Sharing the kinetic energy among the terms of the potential −10/r + 0.5r + r³ in four dimensions

In the continuum in four dimensions, H = −∇² + V(r) (ħ = 1, mass ½), with V(r) = −10/r + 0.5r + r³. Bound the lowest level E for ℓ = 0, ℓ = 2 and ℓ = 4 by splitting H into three one-term problems. Errors, in brackets, are relative to the kinetic energy.

Bounds are rounded outwards (lower ones down, upper ones up), and the scaled levels ε are rounded down. Errors come from the printed numbers.

Give each term a share x of T = −∇². The lowest level of a sum is at least the sum of the lowest levels, which by scaling are 100ε/x for −10/r, 0.5^(2/3) x^(1/3) ε for 0.5r and x^(3/5) ε for r³. Each ε is the level for coefficients of unit size. It depends on λ, where the centrifugal term is (λ² − ¼)/r². For −1/r, ε = −1/(1 + 2λ)². Validated node counts bound ε from below in the other cases. The best shares make ⟨T⟩ equal in the pieces' own ground states. Next, λ²/r² can have its own shares y, so that a piece's kinetic part is proportional to x(−d²/dr² − 1/(4r²)) + yλ²/r², and its own λ is λ√(y/x). The best y make the pieces agree on ⟨1/r²⟩ too. Moments are uncertified, as is a piece's slack, which is its energy in the true state minus its lowest level. Errors are measured from the middle of the true level's interval.

For ℓ = 0, λ = 1, and the true level has −10.47132 < E < −10.47131, ⟨T⟩ ≈ 12.3 and ⟨1/r²⟩ ≈ 8.05. With ε = −1/9, 2.87209 and 4.78991, equal shares give −33.3333 + 1.2545 + 2.4777, or E ≥ −29.7 (156%), and ⟨T⟩ ≈ 100, 1.25 and 4.46. Shares 0.9609, 0.0112 and 0.0279 give −11.563 + 0.405 + 0.559, or E ≥ −10.60 (1.0%), with ⟨T⟩ ≈ 12.0, 12.0 and 12.0, and ⟨1/r²⟩ ≈ 8.02, 6.41 and 5.74. With both kinds of share:
term | x | y | own λ | ε | level | ⟨1/r²⟩ | share of slack
−10/r | 0.912 | 0.97769 | 1.0354 | −0.106049 | −11.6282 | 8.02 | 17%
0.5r | 0.02 | 0.00691 | 0.58779 | 2.43588 | 0.4165 | 8.02 | 7%
r³ | 0.068 | 0.0154 | 0.47589 | 3.38776 | 0.6752 | 8.01 | 76%
This sums to E ≥ −10.537 (0.53%), so y removes 49% of the error. The radial function exp(−½r/b) has ⟨H⟩ ≈ 0.25/b² − 3.33333/b + 2b + 120b³. At b = 0.142 that is 12.3983 − 23.4742 + 0.2840 + 0.3436, so E ≤ −10.448 (0.19%). The radial function exp(−½(r/b)^1.1) has ⟨H⟩ ≈ 0.3745774/b² − 4.075001/b + 1.59927b + 58.2766b³. At b = 0.175 that is 12.23110 − 23.28572 + 0.27987 + 0.31233, so E ≤ −10.4624 (0.072%).

For ℓ = 2, λ = 3, and the true level has 3.85547 < E < 3.85548, ⟨T⟩ ≈ 8.66 and ⟨1/r²⟩ ≈ 0.754. With ε = −1/49, 4.65816 and 10.6924, equal shares give −6.122 + 2.035 + 5.531, or E ≥ 1.44 (28%), and ⟨T⟩ ≈ 18.4, 2.03 and 9.96. Shares 0.4859, 0.0381 and 0.476 give −4.200 + 0.987 + 6.849, or E ≥ 3.63 (2.6%), with ⟨T⟩ ≈ 8.64, 8.64 and 8.63, and ⟨1/r²⟩ ≈ 0.823, 0.743 and 0.701. With both kinds of share:
term | x | y | own λ | ε | level | ⟨1/r²⟩
−10/r | 0.21 | 0.5512 | 4.8603 | −0.00870074 | −4.1432 | 0.757
0.5r | 0.042 | 0.0368 | 2.8082 | 4.50305 | 0.9861 | 0.757
r³ | 0.748 | 0.412 | 2.2265 | 8.32197 | 6.9914 | 0.757
This sums to E ≥ 3.834 (0.25%), so y removes 90% of the error. The radial function r² exp(−½(r/b)^1.7) has ⟨H⟩ ≈ 2.548188/b² − 4.47811/b + 1.21214b + 17.5497b³. At b = 0.542 that is 8.67427 − 8.26220 + 0.65698 + 2.79426, so E ≤ 3.8634 (0.092%).

For ℓ = 4, λ = 5, and the true level has 12.18825 < E < 12.18826, ⟨T⟩ ≈ 11.9 and ⟨1/r²⟩ ≈ 0.399. With ε = −1/121, 6.14867 and 17.2122, equal shares give −2.48 + 2.69 + 8.90, or E ≥ 9.1 (26%), and ⟨T⟩ ≈ 7.44, 2.69 and 16.0. Shares 0.263, 0.0357 and 0.7013 give −3.142 + 1.275 + 13.912, or E ≥ 12.04 (1.2%), with ⟨T⟩ ≈ 11.9, 11.9 and 11.9, and ⟨1/r²⟩ ≈ 0.434, 0.406 and 0.390. With both kinds of share:
term | x | y | own λ | ε | level | ⟨1/r²⟩
−10/r | 0.079 | 0.293 | 9.6292 | −0.00243664 | −3.08435 | 0.400
0.5r | 0.03 | 0.0369 | 5.5453 | 6.52374 | 1.27698 | 0.399
r³ | 0.891 | 0.6701 | 4.3361 | 14.9926 | 13.98954 | 0.399
This sums to E ≥ 12.1821 (0.052%), so y removes 96% of the error. The radial function r⁴ exp(−½(r/b)²) has ⟨H⟩ ≈ 6/b² − 4.3619/b + 1.19952b + 15.59379b³. At b = 0.711 that is 11.86894 − 6.13488 + 0.85286 + 5.60480, so E ≤ 12.1918 (0.030%).